Temple's bound for an excited level of H₆⁵⁺ as a trigonal antiprism

Nuclei 1–3 (charge 1) are at height z = 1.2, 1.2 from the z axis, at azimuths 0°, 120° and 240°; nuclei 4–6 (charge 1) are at height z = −1.2, 1.2 from the z axis, at azimuths 60°, 180° and 300°. They are held fixed. An electron in ℝ³, at distances r₁, …, r₆ from them, has H = −½Δ − 1/r₁ − … − 1/r₆ in atomic units. We enclose the lowest level E that transforms like z under D₃d, about the centroid, from a trial function's mean ⟨H⟩ and variance σ².

Bounds are rounded outwards (lower ones down, upper ones up), and gaps come from the printed numbers. Each basis's ⟨H⟩ and Eckart's numerator are rounded up, and ρ and Eckart's denominator down.

The point group D₃d makes all 6 sites equivalent. The distances, which the sums use unrounded, are
site | to 1 | to 2 | to 3 | to 4 | to 5 | to 6 | others' charge/distance, summed
1 | 0 | 2.08 | 2.08 | 2.68 | 3.39 | 2.68 | 2.00

All trial functions below have E's symmetry. If ρ is at most the next level of that symmetry, then ⟨(H−E)(H−ρ)⟩ ≥ 0, so E ≥ ⟨H⟩ − σ²/(ρ − ⟨H⟩) once ⟨H⟩ < ρ. Birman–Schwinger with N Sturmian shells on each of the 6 sites and a bounded tail certifies these floors under the first three such levels:
N | lowest | second | third | time
2 | −3.65 | −2.55 | −2.38 | 30 ms
4 | −2.62 | −1.44 | −1.31 | 20 ms
6 | −2.56 | −1.33 | −1.15 | 40 ms
8 | −2.55 | −1.33 | −1.13 | 70 ms
12 | −2.54 | −1.32 | −1.13 | 0.4 s
19 | −2.533 | −1.317 | −1.126 | 4.5 s
So take ρ = −1.32.

As a first trial function u, add up
2e^(−0.2rᵢ²) + 10e^(−rᵢ²) + 3e^(−6rᵢ²) for i = 1–3, and its negative for i = 4–6.
With T = −½Δ and V = T − H, normalized u has ⟨T⟩ = 0.91, ⟨V⟩ = 3.36, ‖Tu‖² = 2.019, 2⟨Tu,Vu⟩ = 8.418 and ⟨V²⟩ = 12.909. So ⟨H⟩ is in [−2.45, −2.44] and σ² = ‖Hu‖² − ⟨H⟩² ≈ 2.019 − 8.418 + 12.909 − 5.982, from unrounded integrals, is at most 0.530, which gives E ≥ −2.45 − 0.530/1.12 ≥ −2.93.

Now give each site Gaussians with exponents 0.02×2.5ʲ, j = 0–32 for s, 0–16 for p, 0–7 for d and 2–5 for f, and keep their combinations of that symmetry; the interval integrals take 8.5 s. Temple uses the Ritz vector, and Lehmann's bound is Temple's maximized over the basis, which grows in j or in angular momentum, whichever gives the smaller σ². The split is the percentage of σ² within 0.08 of a site, from 0.08 to 0.8, and beyond 0.8 (uncertified).
basis | size | ⟨H⟩ | σ² ≤ | split | Temple | Lehmann | its gap/(−E)
s, j≤4 | 5 | −2.445 | 0.636 | 33/50/17 | −3.02 | −2.75 | 12%
s, j≤7 | 8 | −2.476 | 0.363 | 62/18/20 | −2.80 | −2.66 | 7.3%
s, j≤11 | 12 | −2.4780 | 0.160 | 32/23/45 | −2.617 | −2.567 | 3.5%
sp, j≤11 | 36 | −2.5297 | 0.0538 | 84/5/11 | −2.575 | −2.555 | 1.0%
sp, j≤16 | 51 | −2.52979 | 0.0133 | 37/20/43 | −2.5408 | −2.5356 | 0.23%
spd, j≤16 | 75 | −2.53116 | 0.00490 | 93/2/5 | −2.5353 | −2.5346 | 0.14%
spd, j≤21 | 80 | −2.531164 | 0.000811 | 59/12/29 | −2.53184 | −2.53172 | 0.022%
spd, j≤26 | 85 | −2.531164 | 0.000390 | 15/25/60 | −2.53149 | −2.53140 | 0.0093%
spdf, j≤26 | 101 | −2.5311936 | 6.96×10⁻⁵ | 69/10/21 | −2.531252 | −2.531246 | 0.0021%
spdf, j≤32 | 107 | −2.5311936 | 2.58×10⁻⁵ | 15/29/56 | −2.531215 | −2.531211 | 0.00069%
In the last row Temple's bound is 2.58×10⁻⁵/1.21 ≈ 2.1×10⁻⁵ under ⟨H⟩, and beats the Sturmian floor −2.533.

Raising the top exponent from 46566 to 4.5×10⁶ divides σ² by 6.0 and lifts Temple's bound by 0.0035, while the unrounded ⟨H⟩ moves by 4×10⁻⁹. In the row s, j≤11, Lehmann's vector cuts Temple's error, measured from −2.5311936, 2.4-fold although only 80% of it is the wanted state; 19% is the last row's second Ritz state, at −1.32.

Leaving out some of the 107 functions moves the two unrounded bounds as follows:
left out | ⟨H⟩ rises by | Lehmann falls by
j>11 | 3.5×10⁻⁶ | 0.015
exponents up to 0.05 | 1.2×10⁻⁷ | 2.6×10⁻⁷
p | 0.0037 | 0.0047
d | 0.0011 | 0.0013
f | 2.9×10⁻⁵ | 0.00015

The second level's floor from N = 2, −2.55, is under E itself and can't serve as ρ. With ρ = −1.44 from N = 4, Temple's last gap would be 2.4×10⁻⁵ in place of 2.1×10⁻⁵. Lehmann's method with two levels under ρ = −1.13 gives E ≥ −2.531208. Its floor for the second level of this symmetry, with the second Ritz value, puts that level in [−1.31664, −1.31638], which is [1.21455, 1.21483] above E. By Eckart's inequality, at most (⟨H⟩ − E)/(ρ − E) ≤ 1.5×10⁻⁵/1.21 ≤ 1.3×10⁻⁵ of the last Ritz vector's squared norm lies outside the true state. Altogether −2.531208 ≤ E ≤ −2.5311936.